Anisotropic three-photon Rabi model with a Stark term and a Kerr term: sixth level of a sector

A doublet (σz = ±1, σ₊ = σ₋† = |↑⟩⟨↓|) couples to an untruncated oscillator a. In units of a's quantum,
H = a†a + 0.1σz + 0.1σz a†a + 0.5a†²a² + 0.15(a³σ₊ + a†³σ₋) + 0.05(a†³σ₊ + a³σ₋).
Enclose the sixth-lowest eigenvalue E among the states that H connects to |0,↓⟩ (no quanta).

Bounds are rounded outwards (lower ones down, upper ones up). Gaps and percentage errors come from the printed numbers.

a³σ₊ annihilates |0,↓⟩, and a†³σ₊ and a†³σ₋ alternately generate |0,↓⟩, |3,↑⟩, |6,↓⟩, |9,↑⟩, |12,↓⟩, …. In this chain d(n) = ⟨n|H|n⟩ and β(n) = ⟨n−1|H|n⟩², counting sites from 0.
|6j,↓⟩: d(2j) = 6j − 0.1 − 0.1(6j) + 0.5(6j)(6j−1) = 18j² + 2.4j − 0.1, β(2j) = 0.0225(6j)(6j−1)(6j−2).
|6j+3,↑⟩: d(2j+1) = (6j+3) + 0.1 + 0.1(6j+3) + 0.5(6j+3)(6j+2) = 18j² + 21.6j + 6.4, β(2j+1) = 0.0025(6j+3)(6j+2)(6j+1).
Thus d = −0.1, 6.4, 20.3, 46, 76.7, 121.6, 169.1, 233.2, … and β = 0, 0.015, 2.7, 1.26, 29.7, 6.825, 110.16, 19.95, ….

For any weight q > 0, a link can lower the energy by at most qψ(n)² + (β/q)ψ(n−1)², by a completed square. So H ≥ diag R, with R(n) = d(n) − q(n) − β(n+1)/q(n+1) and q(0) = 0. For the tail, q(2j) = 0.125(6j)(6j−1) and q(2j+1) = 0.125(6j+3)(6j+2) give
R(2j) = 18j² + 2.4j − 0.1 − 0.125(6j)(6j−1) − 0.02(6j+1) = 13.5j² + 3.03j − 0.12,
R(2j+1) = 18j² + 21.6j + 6.4 − 0.125(6j+3)(6j+2) − 0.18(6j+4) = 13.5j² + 16.77j + 4.93.
Beyond site 8, R(n) ≥ R(9) = 288.01 ≥ x = 119.529, so there the pivots of H − x, eliminated inwards by p(n) = d(n) − x − β(n+1)/p(n+1), are at least q(n). From q(9) = 87.75, rounding down:
p(8): 177.971 − 43.875/87.75 → 177.471
p(7): 113.671 − 273.24/177.471 → 112.131
p(6): 49.571 − 19.95/112.131 → 49.393
p(5): 2.071 − 110.16/49.393 → −0.16
p(4): −42.829 + 6.825/0.16 → −0.173
p(3): −73.529 + 29.7/0.173 → 98.147
p(2): −99.229 − 1.26/98.147 → −99.242
p(1): −113.129 + 2.7/99.242 → −113.102
p(0): −119.629 + 0.015/113.102 → −119.629
With five negative pivots, Sylvester's law of inertia allows at most five levels below x, so E ≥ 119.529.

Cutting the chain after site 8 can only raise each level (Ritz). At x = 119.531, rounding up:
p(8): 177.969 → 177.969
p(7): 113.669 − 273.24/177.969 → 112.134
p(6): 49.569 − 19.95/112.134 → 49.392
p(5): 2.069 − 110.16/49.392 → −0.161
p(4): −42.831 + 6.825/0.161 → −0.439
p(3): −73.531 + 29.7/0.439 → −5.877
p(2): −99.231 + 1.26/5.877 → −99.016
p(1): −113.131 + 2.7/99.016 → −113.103
p(0): −119.631 + 0.015/113.103 → −119.63
Six are negative, so E < 119.531.

Likewise, with more digits and enough sites to converge, for levels 1 to 7:
level | uncoupled | lower | upper
1 | −0.1 | −0.1024 | −0.1023
2 | 6.4 | 6.2103 | 6.2104
3 | 20.3 | 20.4419 | 20.4420
4 | 46 | 45.1081 | 45.1082
5 | 76.7 | 77.4849 | 77.4850
6 | 121.6 | 119.5305 | 119.5306
7 | 169.1 | 171.0008 | 171.0009
Levels 1 and 2 stay at least 6.31 apart.

Levels 5 to 7 have the mean spacing D ≈ 46.8. Each row is a separate certificate, whose pivots keep more digits than the worked ones.
last site kept | lower (pivots) | upper (chain cut there) | gap/D | time
5 | 118.88 | 121.76 | 0.062 | 8 ms
6 | 119.521 | 119.539 | 3.8e-4 | 8 ms
7 | 119.53035 | 119.53063 | 6.0e-6 | 8 ms
8 | 119.53052551 | 119.53052582 | 6.6e-9 | 10 ms
9 | 119.5305257138 | 119.5305257159 | 4.5e-11 | 8 ms

The uncertified eigenvector's largest weights are 95.3% on |15,↑⟩ and 4.3% on |18,↓⟩, with ⟨a†a⟩ ≈ 15.1 and ⟨σz⟩ ≈ 0.907. Second-order perturbation theory about site 5 gives 121.6 + 6.825/44.9 − 110.16/47.5 ≈ 119.433, which is too low by 0.21% of D.